Two protons and three neutrons in the 0d5/2 shell with a schematic force: bounds on the lowest I = 13/2, T = 1/2 level

Two protons and three neutrons occupy one j = 5/2 orbit, a finite basis of 12 states. In MeV,
H = −2 n₀ − 2 n₁ + 3 n₂ + 2 n₄ − 2 n₅,
where n_J counts the pairs of angular momentum J = 0, …, 5 (isospin 1 for even J, 0 for odd). Bound E, the lowest of the two levels with total spin I = 13/2 and isospin T = 1/2.

Bounds are rounded outwards (lower ones down, upper ones up). Gaps and percentages come from the printed numbers.

⟨H⟩ depends only on the mean n_J ≥ 0, so minimizing it under any conditions that every state obeys bounds E from below. There are 5·4/2 = 10 pairs, so E ≥ 10·(−2) = −20. Written as a sum over pairs, T² fixes Y = n₀ + n₂ + n₄ at T(T + 1)/2 + 3·5·3/8 = 6. Likewise I² fixes X = 2 n₁ + 6 n₂ + 12 n₃ + 20 n₄ + 30 n₅ at I(I + 1) + 5·3·j(j + 1) = 195/4 + 525/4 = 180. These sum rules give −8.00, at n₀ = 3, n₄ = 3 and n₅ = 4.

The square of the rank-k multipole operator (k = 2, …, 5) can't be negative. Recoupled into pairs, it is G_k = 5 + 2 Σ R_k(J) n_J ≥ 0, with R_k(J) = −6(−1)^J{5/2 5/2 J; 5/2 5/2 k} (a 6j symbol). The isovector one (k ≥ 1) is G′_k = 15 + 2 (Σ_(J even) − 3 Σ_(J odd)) R_k(J) n_J ≥ 0. The SO(5) quasi-spin Casimir gives n₀ = [(5 − v)(13 − v)/4 + t(t + 1) − 3/4]/6 at seniority v and reduced isospin t. State counting allows (v, t) = (3, 1/2) and (5, 1/2), with n₀ = 5/6 and 0, so n₀ ≤ 5/6.

Of these 10 inequalities the minimum violates four. Each step imposes the violated one that raises the bound most. Bounds come from the unrounded minima.
1. Imposing n₀ ≤ 5/6 gives E ≥ 0.66, at n₀ = 5/6, n₁ = 65/42, n₄ = 31/6 and n₅ = 103/42. In its place, G₃ (which was −2.8) would give −3.81, G′₁ (which was −7.3) would give −4.82 and G₅ (which was −1.1) would give −6.49.
2. G₃ = 5 − (210 n₀ + 66 n₁ − 87 n₂ − 79 n₃ + 95 n₄ − 25 n₅)/105 is −1.73 there. Imposing G₃ ≥ 0 gives E ≥ 1.46, at n₀ = 5/6, n₁ ≈ 1.148, n₂ ≈ 0.7985, n₄ ≈ 4.368 and n₅ ≈ 2.852.
Now all 10 hold. The linear program's multipliers give a certificate, in which no term after the first is negative in this sector. Using Σ n_J = 10,
H = 400/273 + (137/91) n₃ + (344/91) (5/6 − n₀) + (6/13) G₃ + (57/13) (Y − 6) − (1/70) (X − 180) ≥ 400/273.
Leaving out one group at a time, the linear program falls to −1.20 without seniority and to 0.66 without the odd-rank G_k, and can spare the G′_k or the even-rank G_k.

Trial states in this sector bound E from above. One of greatest G₂, with n_J ≈ 0.68, 0.42, 1.58, 0.69, 3.73, 2.89, gives E ≤ 4.24. The best I = 13/2, T = 1/2 vector in 5 determinants (5 ms), with n_J ≈ 0.82, 0.34, 1.31, 0.87, 3.87, 2.79, gives E ≤ 3.78. The best vector's excess of 2.32 MeV over 1.46 comes from the certificate's terms (multiplier times value in the unrounded state), led by (137/91)·0.869 for n₃ (56%), (6/13)·2.05 for G₃ (41%) and (344/91)·0.0143 for (5/6 − n₀) (2%). The other 1% is rounding.

For O of the form a†a†a† (T1) or a†a†a (T2), the three-body terms of O†O + OO† ≥ 0 cancel, which leaves 25 matrix conditions on the n_J, of size ≤ 6. Step 2 violates nine, above all T2 at rank 1/2 and isospin 1/2. That one implies −68 n₀ − 120 n₁ + 150 n₂ + 246 n₃ − 61 n₄ + 2 n₅ ≥ 0, where step 2 has −335, and this cut alone gives 2.74. With all 25, a minimum (uncertified) has n_J ≈ 0.83, 0.50, 1.49, 0.48, 3.68, 3.03.
conditions | E ≥ | gap | time
sum rules | −8.00 | 358% | <1 ms
linear program | 1.46 | 71% | <1 ms
+ T1 | 3.05 | 22% | 10 ms
+ T2 | 3.10 | 21% | 30 ms
Gaps to the upper bound are shares of the 3.29 MeV of binding below 7.07, the mean energy of all T = 1/2 states. So 3.10 ≤ E ≤ 3.78 MeV, with the lower bound from the T2 row, whose own certificate isn't printed.

For 5 nucleons and I = 13/2, each isospin has its own value of Y, and so its own two lower bounds and upper bound:
T | levels | linear program | + T1, T2 | E ≤
1/2 | 2 | 1.46 | 3.10 | 3.78
3/2 | 1 | 9.93 | 11.23 | 11.91
This proves that T = 1/2 lies lowest, by at least 7.45 MeV.